Proving the ground-state spin of a seven-site cluster with 14 bonds as a hopping varies

The seven sites have one orbital each, and the 14 bonds are 1–2–…–7, 1–6, 1–7, 2–7, 3–5, 3–6, 4–6, 4–7 and 5–7. The Hamiltonian is H = −t Σ hᵢⱼ + U Σ nᵢ↑nᵢ↓, where hᵢⱼ = Σσ (c†ᵢσ cⱼσ + h.c.) hops along a bond. Here t = −1 and U = 4, so energies are in units of |t|.

Let H(λ) be this Hamiltonian with the hopping on 1–6 multiplied by λ. E(S) is the finite model's lowest energy with four electrons and total spin S. Which spin is lowest at each point of 0.4 ≤ λ ≤ 1?

Lower bounds are rounded down, intervals where the spin is proved are rounded inwards, and those that contain a crossing outwards. Percentages come from the printed intervals.

Values on a grid prove nothing in between, but each E is a minimum of functions linear in λ, and so is concave. It therefore lies above the chord through any two lower bounds, between their points, and below the straight line ⟨H(λ)⟩ of any one trial state, whose slope is that state's hopping energy on the scaled bonds per unit λ. The lower bounds below come from verified Cholesky factorizations (the numbers of multiplets are 196 for S = 0 and 210 for S = 1; 0.2 s in all), and the lines from the lowest state at each point, rounded upwards.

λ | E(0) ≥ | line above E(0) | E(1) ≥ | line above E(1) | other spins ≥
0.4 | −6.0043 | −5.7189 − 0.7133λ | −6.0167 | −5.7511 − 0.6636λ | −5.4360
0.52 | −6.0967 | −5.6693 − 0.8216λ | −6.0993 | −5.7292 − 0.7114λ | −5.4411
0.6 | −6.1649 | −5.6356 − 0.8819λ | −6.1573 | −5.7139 − 0.7388λ | −5.4475
1 | −6.5648 | −5.4649 − 1.0998λ | −6.4767 | −5.6222 − 0.8543λ | −5.5179

The lines above E(0) from λ = 0.6 and 1 meet at λ ≈ 0.7834, at a height of −6.3265. The nearest rival chord, under E(1), is at −6.3037 there and clears both ends too, so S = 0 on that whole interval. Between λ = 0.52 and 0.6, the chord under E(0) minus the line −5.7292 − 0.7114λ above E(1) goes from 0.002428 to −0.00886, which gives S = 1 from 0.52 up to 0.537. Between λ = 0.6 and 0.52, the chord under E(1) minus the line −5.6356 − 0.8819λ above E(0) goes from 0.00744 to −0.005112, which gives S = 0 from 0.6 down to 0.553. The points were chosen one at a time, each near the middle of a long stretch that was still open. Using every interval's chords and the lines from its two ends, they decide this much:

point added | proved | share of the range left open
0.4 and 1 | S = 1 on (0.4, 0.445); S = 0 on (0.736, 1) | 49%
0.6 | S = 1 on (0.4, 0.487); S = 0 on (0.559, 1) | 12%
0.52 | S = 1 on (0.4, 0.537); S = 0 on (0.549, 1) | 2.0%

The triplet and the singlet cross somewhere in 0.537 ≤ λ ≤ 0.549. At λ = 0.52 their lines' slopes are −0.7114 and −0.8216, so raising λ favours the singlet.